Sums of squares for the chain of Heisenberg dimers with Ising links in a field

Each cell n ∈ ℤ has two spins ½, with Pauli matrices (Xₙ, Yₙ, Zₙ) and (X′ₙ, Y′ₙ, Z′ₙ), and

H = Σₙ [XₙX′ₙ + YₙY′ₙ + ZₙZ′ₙ + 0.5 X′ₙXₙ₊₁ − 0.5 (Zₙ + Z′ₙ)].

Bound the ground-state energy per cell, e, by writing H as a constant plus squares.

Bounds are rounded outwards (lower ones down, upper ones up), but values after ≈ are rounded to the nearest. Gaps come from the printed numbers, unless stated otherwise.

Term by term, e ≥ −4.5. Anticommuting terms do better: (X₁X′₁ − 0.5Z₁)² = 1.25 and (Y₁Y′₁ + 0.5X′₁X₂ − 0.5Z′₁)² = 1.5, which leaves Z₁Z′₁, so e ≥ −√1.25 − √1.5 − 1 ≥ −3.343.

A square A†A has a nonnegative mean, and a Pauli string's lies in [−1, 1]. Write ≃ for equality once summed over translates.
A = 1 − 2iX₁Y′₁ − 2iY₁X′₁ + Y₁Y′₁ − iY₁X₂ has A†A = 11 − 4Z₁ − 4Z′₁ + 2Y₁Y′₁ + 8Z₁Z′₁ + 4X′₁X₂.
The summand of H is then ≃ 0.125 A†A − 1.375 + X₁X′₁ + 0.75 Y₁Y′₁, so e ≥ −1.375 − 1 − 0.75 = −3.125.

A better choice:
B = 12 + 3X′₁X₂ + 11Y₂Y′₂ + Z₂Z′₂ has B†B = 275 + 72X′₁X₂ − 22X₂X′₂ + 264Y₂Y′₂ + 24Z₂Z′₂ ≃ 275 − 22X₁X′₁ + 264Y₁Y′₁ + 24Z₁Z′₁ + 72X′₁X₂.
C = 3 + 3Y₁Y′₁ + X′₁X₂ has C†C = 19 + 18Y₁Y′₁ + 6X′₁X₂.
D = 9 − 3Z₁ − 3Z′₁ + 8X₁X′₁ − 3Y₁Y′₁ + 4Z₁Z′₁ has D†D = 188 − 78Z₁ − 78Z′₁ + 168X₁X′₁ − 118Y₁Y′₁ + 138Z₁Z′₁.
The summand of H is then ≃ (1/208) B†B + (1/39) C†C + (1/156) D†D − 627/208 + (3/104) X₁X′₁ + (1/39) Y₁Y′₁, so e ≥ −627/208 − 3/104 − 1/39 = −1915/624 ≈ −3.0689.

Matrix-product states of bond dimension χ give e ≤ −3.03227 (χ = 2) and −3.03243 (χ = 4 to 32). From its unrounded means, the best has ⟨B†B⟩ = 4.57, ⟨C†C⟩ = 0.527 and ⟨D†D⟩ = 0.083. With their weights these contribute 0.0220 + 0.0135 + 0.0005 = 0.0360 to its excess of about 0.0365 over −1915/624, and the leftover strings the rest. The best product state found has −1.60000, which puts the correlation energy at about 1.43243. Gaps to −3.03243 below are fractions of that.

A semidefinite program finds the best squares built from all strings, of limited length, in a window of sites (ordered 1, 1′, 2, …), with leftover terms of H bounded by their size:

most factors | most sites spanned | window | strings | e ≥ | gap | time
1 | 1 | 4 | 13 | −3.50001 | 33% | 0.02 s
1 | 1 | 12 | 37 | −3.50001 | 33% | 0.03 s
2 | 2 | 4 | 40 | −3.064 | 2.2% | 0.03 s
2 | 2 | 10 | 112 | −3.03288 | 0.031% | 0.2 s
2 | 3 | 6 | 100 | −3.0367 | 0.30% | 0.1 s
3 | 3 | 4 | 112 | −3.064 | 2.2% | 0.09 s
3 | 3 | 6 | 208 | −3.0366 | 0.29% | 0.8 s
2 | 3 | 10 | 184 | −3.03284 | 0.029% | 1 s
3 | 4 | 6 | 397 | −3.0366 | 0.29% | 3 s

So −3.03284 ≤ e ≤ −3.03243. The lower bound comes from the row (2, 3, 10), by a separate certificate that is not printed. The row (2, 2, 10) falls from −3.03288 to −3.050 when the squares may not use Xₙ anywhere and −3.050 without X′ₙ. Dropping YₙZ′ₙ, ZₙY′ₙ, Y′ₙ, Yₙ, XₙZ′ₙ or ZₙX′ₙ alone widens its unrounded gap by under 2%. Other strings, which it uses no more than these, were not tested.

uncertified mean | best row's optimum | trial state
XₙX′ₙ | −1.000 | −1.000
YₙY′ₙ | −0.982 | −0.983
ZₙZ′ₙ | −0.982 | −0.982
X′ₙXₙ₊₁ | −0.134 | −0.130
Zₙ | 0.002 | 0.002
Z′ₙ | 0.002 | 0.002